⁴⁵Ti in the d3/2–f7/2 shell model with pairing and quadrupole forces

⁴⁵Ti is modelled as six protons and seven neutrons outside an inert ³²S core, in the finite basis of the orbits 0d3/2 and 0f7/2 at ε = 0 and 2.9 MeV. They interact only through isovector pairing of time-reversed states, with G = 0.3 MeV (so that a J = 0 pair in one orbit gains (j + ½)G), and the force −0.07 MeV·(r₁r₂/b²)² P₂(cos θ₁₂) between distinct nucleons, for oscillator orbitals of length b. Bound the ground-state energy E, the lowest of 56,365 levels.

Bounds are rounded outwards (lower ones down, upper ones up). Gaps come from the printed numbers.

Diagonal elements of the interaction V, in MeV:
d3/2–d3/2, J = 0…3: −0.77, −0.03, 0.10, −0.03
d3/2–f7/2, J = 2…5: −0.16, 0.05, 0.14, −0.07 (T = 0) and −0.16, 0.05, 0.14, −0.07 (T = 1)
f7/2–f7/2, J = 0…7: −1.54, −0.27, −0.16, −0.02, 0.11, 0.18, 0.11, −0.16
Between J = 0 pairs in d3/2, f7/2, V ≈ [−0.77, −0.85; −0.85, −1.54].

Average over all determinants of protons (d3/2)⁴ (f7/2)², neutrons (d3/2)⁴ (f7/2)³. Pair counts times means of the unrounded V, isospin 0 then 1, are 10·(−0.034) + 18·(−0.043) for d3/2–d3/2 and 3.375·(−0.037) + 6.625·0.005 for f7/2–f7/2, with a mean of 0 for the other 40 pairs. With Σε = 14.5, this centroid gives E ≤ 13.30.

H is the sum over 78 pairs of V + (ε₁ + ε₂)/12, whose lowest eigenvalues, with their (J, T), are at least −1.774 (0⁺, 1), −0.053 (0⁺, 1), −0.035 (1⁺, 0) and −0.035 (3⁺, 0). So E ≥ 78·(−1.774) ≥ −138.38. By Sasaki's bound one pair state holds at most (13 − 1)/2 = 6 pairs, so filling the multiplets gives E ≥ 18·(−1.774) + 18·(−0.053) + 18·(−0.035) + 24·(−0.035) ≥ −34.36.

Minimizing ⟨H⟩ over two-body density matrices that obey necessary conditions gives a lower bound. Coupled to good angular momentum, the matrix has 24 entries, with ⟨T²⟩ ≥ 3/4. D, Q and G require ⟨O†O⟩ ≥ 0 for O = aa, a†a† and a†a, and T1 and T2 require ⟨O†O + OO†⟩ ≥ 0 for a†a†a† and a†a†a, in blocks labelled by the rank, parity and isospin of O. Where a row's optimum clearly violates a block not yet imposed, one is named.
conditions | blocks, largest size | E ≥ | gap | violated eigenvalue | time
D | 16, 2 | −138.30 | 4346% | G(1⁺, 0): −7.5 | 10 ms
DQ | 32, 2 | −91.73 | 2980% | G(1⁺, 0): −4.5 | 20 ms
DG | 40, 2 | 8.03 | 55% | Q(0⁺, 1): −0.039 | 20 ms
DQG | 56, 2 | 8.11 | 52% | T2(3/2⁻, 1/2): −0.10 | 30 ms
+T1 | 89, 7 | 8.15 | 51% | T2(9/2⁻, 1/2): −0.10 | 70 ms
+T2 | 128, 20 | 8.83 | 31% | – | 0.2 s
From above, Hartree–Fock (0.1 s) gives 11.59 and diagonalization in the better parity sector (28,188 states, 2 s) gives 9.89. So 8.83 ≤ E ≤ 9.89 MeV, with the lower bound from the +T2 row, whose own certificate isn't printed. Gaps to that upper bound are shares of 3.41 MeV, the trial state's gain below the centroid.

In the trial state, the DQG certificate's squares make up its gap of 1.78 MeV (G 81%, D 17%, Q 2%). Of its 24 G blocks, these matter most. Listed, from unrounded values, are the lowest eigenvalue at the DQ optimum, the MeV lost if the block is dropped, its squares' value in the trial state, and the main transitions in its leading square.
block | eigenvalue | loss | value | transitions
(3⁺, 0) | −4.50 | 1.3 | 0.27 | 73% d3/2→d3/2, 27% f7/2→f7/2
(5⁺, 0) | −4.50 | 0.85 | 0.23 | 100% f7/2→f7/2
(1⁺, 0) | −4.50 | 0.70 | 0.18 | 67% f7/2→f7/2, 33% d3/2→d3/2
(7⁺, 0) | −4.50 | 0.44 | 0.26 | 100% f7/2→f7/2
(4⁻, 0) | −3.89 | 0.25 | 0.05 | 95% f7/2→d3/2, 5% d3/2→f7/2
(3⁻, 0) | −3.89 | 0.24 | 0.03 | 96% f7/2→d3/2
(2⁻, 0) | −3.89 | 0.22 | 0.01 | 97% f7/2→d3/2
(5⁻, 0) | −3.89 | 0.20 | 0.03 | 97% f7/2→d3/2

The orbits' occupations (uncertified), and the number of pairs in the fullest J = 0 isotriplet, with I the total spin:
optimum | d3/2 | f7/2 | pairs | ⟨I²⟩
DQ | 5.00 | 8.00 | 55.21 | −1235.3
DQG | 7.73 | 5.27 | 3.52 | 0.0
+T1 | 7.79 | 5.21 | 3.47 | 0.0
+T2 | 7.80 | 5.20 | 3.34 | 0.2
Hartree–Fock | 8.00 | 5.00 | 3.00 | 22.1
diagonalization | 7.85 | 5.15 | 3.15 | 15.8
The +T2 optimum is still no state, as an odd number of nucleons has ⟨I²⟩ ≥ 3/4.

Neighbouring nuclei, with the same H, have these two lower bounds and upper bound:
nucleus | DQG | +T2, proton number fixed exactly | E ≤
⁴³Ti | 3.88 | 4.38 | 5.35
⁴⁴Ti | 5.70 | 6.28 | 6.34
⁴⁵Ti | 8.11 | 8.86 | 9.89
⁴⁶Ti | 10.80 | 11.71 | 11.76
⁴⁷Ti | 13.76 | 14.84 | 15.87
For ⁴⁵Ti itself, fixing the proton number sharpens the result to E ≥ 8.86 MeV. Removing a neutron from ⁴⁵Ti changes E by −3.61 to −2.52 MeV. E(⁴⁴Ti) + E(⁴⁶Ti) − 2E(⁴⁵Ti) is between −1.79 and 0.38, which leaves its sign open.